²⁵Ne in Elliott's model with pairing: Casimir bounds

²⁵Ne is modelled as two protons and seven neutrons in the sd shell, a finite basis of six oscillator orbitals, outside ¹⁶O. In MeV,
H = −0.02 Q·Q − 0.4 P,
where Q = Σ √(16π/5) r²Y₂ is Elliott's quadrupole operator within the shell (oscillator length 1), and P is isovector pairing, which has the eigenvalue 6 on one fully coherent L = S = 0 pair. Bound the ground-state energy E.

After allowing for any numerical error, bounds are rounded outwards (lower ones down, upper ones up). Gaps come from the printed numbers.

E is at least the sum of the terms' separate minima, which group theory bounds. Q·Q = 4C − 3L(L + 1) ≤ 4C, with the SU(3) Casimir C = λ² + μ² + λμ + 3λ + 3μ. The orbital symmetry is a Young diagram of 9 boxes, with at most four columns (for the four spin–isospin states), the first two holding at least 7. Its greatest C comes from giving its rows to orbitals (n_z, n_x, n_y) in an extreme order, with λ = Σ(n_z − n_x) and μ = Σ(n_x − n_y). For [4 2 2 1],
4·(2,0,0) + 2·(1,1,0) + 2·(1,0,1) + (0,2,0) = (12, 4, 2), so (λ, μ) = (8, 2) and C = 114.
Another order gives 4·(2,0,0) + 2·(1,1,0) + 2·(0,2,0) + (1,0,1) = (11, 6, 1), so (λ, μ) = (5, 5) and C = 105.
The best eight of the ten diagrams are:
diagram | quanta | (λ, μ) | C | −0.08 C
[4 2 2 1] | (12, 4, 2) | (8, 2) | 114 | −9.12
[3 3 2 1] | 3·(2,0,0) + 3·(1,1,0) + 2·(1,0,1) + (0,2,0) = (11, 5, 2) | (6, 3) | 90 | −7.2
[4 2 1 1 1] | 4·(2,0,0) + 2·(1,1,0) + (1,0,1) + (0,2,0) + (0,1,1) = (11, 5, 2) | (6, 3) | 90 | −7.2
[3 3 1 1 1] | 3·(2,0,0) + 3·(1,1,0) + (1,0,1) + (0,2,0) + (0,1,1) = (10, 6, 2) | (4, 4) | 72 | −5.76
[3 2 2 2] | 3·(2,0,0) + 2·(1,1,0) + 2·(1,0,1) + 2·(0,2,0) = (10, 6, 2) | (4, 4) | 72 | −5.76
[3 2 2 1 1] | 3·(2,0,0) + 2·(1,1,0) + 2·(1,0,1) + (0,2,0) + (0,1,1) = (10, 5, 3) | (5, 2) | 60 | −4.8
[4 1 1 1 1 1] | 4·(2,0,0) + (1,1,0) + (1,0,1) + (0,2,0) + (0,1,1) + (0,0,2) = (10, 4, 4) | (6, 0) | 54 | −4.32
[3 2 1 1 1 1] | 3·(2,0,0) + 2·(1,1,0) + (1,0,1) + (0,2,0) + (0,1,1) + (0,0,2) = (9, 5, 4) | (4, 1) | 36 | −2.88

The SO(5) quasi-spin Casimir gives P = (9 − v)(21 − v)/8 + [t(t + 1) − T(T + 1)]/2, when v nucleons of isospin t are unpaired. For T ≥ 5/2, its greatest values are 16 at (v, t, T) = (1, 1/2, 5/2), 25/2 at (1, 1/2, 7/2), 11 at (3, 3/2, 5/2), 19/2 at (3, 1/2, 5/2) and 8 at (1, 1/2, 9/2). Together, E ≥ −9.12 − 0.4·16 = −15.52 MeV.

The density-matrix conditions DQG (⟨O†O⟩ ≥ 0 for O quadratic in the nucleon operators) and T1, T2 (⟨O†O + OO†⟩ ≥ 0 for cubic O), averaged over isospin with ⟨T²⟩ ≥ 35/4, treat the terms together. The caps Q·Q ≤ 456 and P ≤ 16 can be added to them. Gaps to the best upper bound are shares of the quadrupole energy's cap, 9.12 MeV, and the relaxations' means are uncertified.
method | bound | gap | ⟨Q·Q⟩ | ⟨P⟩ | time
separate minima | ≥ −15.52 | 30% | – | – | –
DQG | ≥ −21.68 | 98% | 700.14 | 19.19 | 70 ms
DQG, caps | ≥ −15.52 | 30% | 456.00 | 16.00 | 70 ms
DQG, T1, T2 | ≥ −15.91 | 35% | 482.47 | 15.64 | 0.8 s
DQG, T1, T2, caps | ≥ −15.52 | 30% | 456.00 | 16.00 | 0.7 s
Hartree–Fock | ≤ −10.06 | – | 403.36 | 5.00 | 90 ms
diagonalization | ≤ −12.75 | – | 367.03 | 13.54 | 0.2 s

The DQG optimum exceeds Q·Q's cap by 244.14 and P's cap by 3.19. Adding one cap alone raises its bound to −16.83 for Q·Q and −20.50 for P. With T1 and T2, the optimum exceeds Q·Q's cap by 26.47. Bounding only the mean of T² admits states of lower isospin, for which these caps needn't hold. In the best trial state, the terms fall short of their caps by 0.02·(456 − 367.03) ≈ 1.78 MeV (Q·Q) and 0.4·(16 − 13.54) ≈ 0.98 MeV (P). In all, −15.52 ≤ E ≤ −12.75 MeV. Since no other term can pass its cap, the ground state has ⟨Q·Q⟩ ≥ (12.75 − 0.4·16)/0.02 ≥ 317.